The ground-state spin of Mn₁₆ as a 16-site fragment of the triangular lattice

All 16 sites are Mn²⁺ (s = 5/2). H = Σ J Sᵢ·Sⱼ over 24 bonds (model values, cm⁻¹):
J = 3 on 1–2, 1–3, 2–3, 3–5, 3–6, 4–5, 4–8, 5–6, 5–8, 6–7, 6–9, 7–9, 8–10, 8–11, 9–12, 9–13, 10–11, 11–12, 11–14, 12–13, 12–14, 14–15, 14–16, 15–16
Without diagonalizing, which total spin from 0 to 40 has the least energy E(S)? M is the total Sᶻ.

Bounds are rounded outwards (lower ones down, upper ones up). Differences and the percentage come from the printed bounds.

Lieb–Mattis fails on the loop 1–2–3–1, with its 3 antiferromagnetic bonds. A best collinear state turns 3, 8, 9, 14 down and frustrates 1–2, 4–5, 5–6, 6–7, 10–11, 11–12, 12–13, 15–16, for an energy −450 + 2×150 = −150 and |M| = 20. Others tie with it at |M| = 0, 5, 10 and 15. A matrix-product state certifies E(2) ≤ −274.22. Any sector with a lower bound above that is out.

Split H − 7.5M into solvable pieces, whose minima add up to a lower bound. S(A) sums the spins on the sites A. M′ is a piece's own M:
  1.5 S(1,2,3)² − 7.5M′ is least at spin 3/2: 1.5×3.75 − 7.5×(3/2) = −5.625; likewise S(14,15,16)²
  1.5 S(3,5,6)² is least at spin 1/2: 1.5×0.75 = 1.125; likewise S(11,12,14)²
  1.5 S(4,5,8)² − 7.5M′ is least at spin 3/2: 1.5×3.75 − 7.5×(3/2) = −5.625; likewise S(6,7,9)², S(8,10,11)² and S(9,12,13)²
The pieces' fields total 7.5 on 1…7, 10…16; 2×7.5 = 15 on 8, 9. The field in excess on single spins costs at most 2×7.5×(5/2) = 37.5. Subtract the squares' s(s+1) terms, 315. The sum is −2×5.625 + 2×1.125 − 4×5.625 − 37.5 − 315 = −384, so at M = S, E(S) ≥ −384 + 7.5S. That reaches −274.22 at S ≈ 14.64, and excludes S ≥ 15.

A moment bound minimizes ⟨H⟩ requiring only ⟨O†O⟩ ≥ 0 for spin polynomials O of a given degree (at degree 3, scalars and vectors on connected sites), and that S² acts as S(S+1) in the moments used. Optimality adds two facts about a sector's lowest state: ⟨[H, Sᵢ·Sⱼ×Sₖ]⟩ = 0, and ⟨[O, [H, O]]⟩ ≥ 0 for O = Σ c Sᵢ·Sⱼ. Certified bounds on E(S) (costs are for S = 2), with a dash where one wasn't run:
S | multiplets | degree 1 (30 moments, <0.1 s) ≥ | degree 2 (1243, 3 s) ≥ | + optimality (1243, 4 s) ≥ | + degree 3 (3740, 30 s) ≥ | trial ≤
0 | 1.7×10⁹ | −315.01 | −283.69 | −281.59 | −277.73 | −273.36
1 | 4.9×10⁹ | −315.01 | −283.75 | −281.72 | −277.83 | −273.98
2 | 7.9×10⁹ | −315.01 | −283.69 | −281.67 | −277.80 | −274.22
3 | 1.0×10¹⁰ | −315.01 | −283.45 | −281.43 | −277.59 | −273.64
4 | 1.2×10¹⁰ | −315.01 | −282.89 | −280.88 | −277.07 | −273.45
5 | 1.4×10¹⁰ | −315.01 | −281.89 | −279.90 | −276.10 | −271.94
6 | 1.4×10¹⁰ | −314.93 | −280.34 | −278.39 | −274.61 | −270.56
7 | 1.4×10¹⁰ | −314.38 | −278.22 | −276.30 | – | −268.77
8 | 1.4×10¹⁰ | −313.32 | −275.49 | −273.60 | – | –
9 | 1.3×10¹⁰ | −311.72 | −272.12 | – | – | –
10 | 1.1×10¹⁰ | −309.57 | −268.12 | – | – | –
11 | 1.0×10¹⁰ | −306.84 | −263.46 | – | – | –
12 | 8.5×10⁹ | −303.51 | −258.14 | – | – | –
13 | 7.0×10⁹ | −299.55 | −252.15 | – | – | –
14 | 5.6×10⁹ | −294.95 | −245.45 | – | – | –
The spins not listed are already excluded.

Degree 1 removes none; degree 2 removes S = 9 to 14; optimality removes S = 8; degree 3 removes none. E(2) is enclosed to 3.58 cm⁻¹ (1.3% of 274.22). The bounds don't decide among S = 0 to 7. The trial energy for S = 1 is 0.24 cm⁻¹ above that for 2, and E(1) is enclosed to 3.85.

Uncertified mean ⟨Sᶻᵢ⟩ at M = S = 2 in the last relaxation (trial state in brackets): 0.14 (−0.26) on {1,2,15,16}, −0.26 (0.59) on {3,14}, 0.84 (1.19) on {4,7,10,13}, 0.12 (−0.30) on {5,6,11,12}, −0.93 (−0.85) on {8,9}. Over all sites they add up to M, apart from rounding.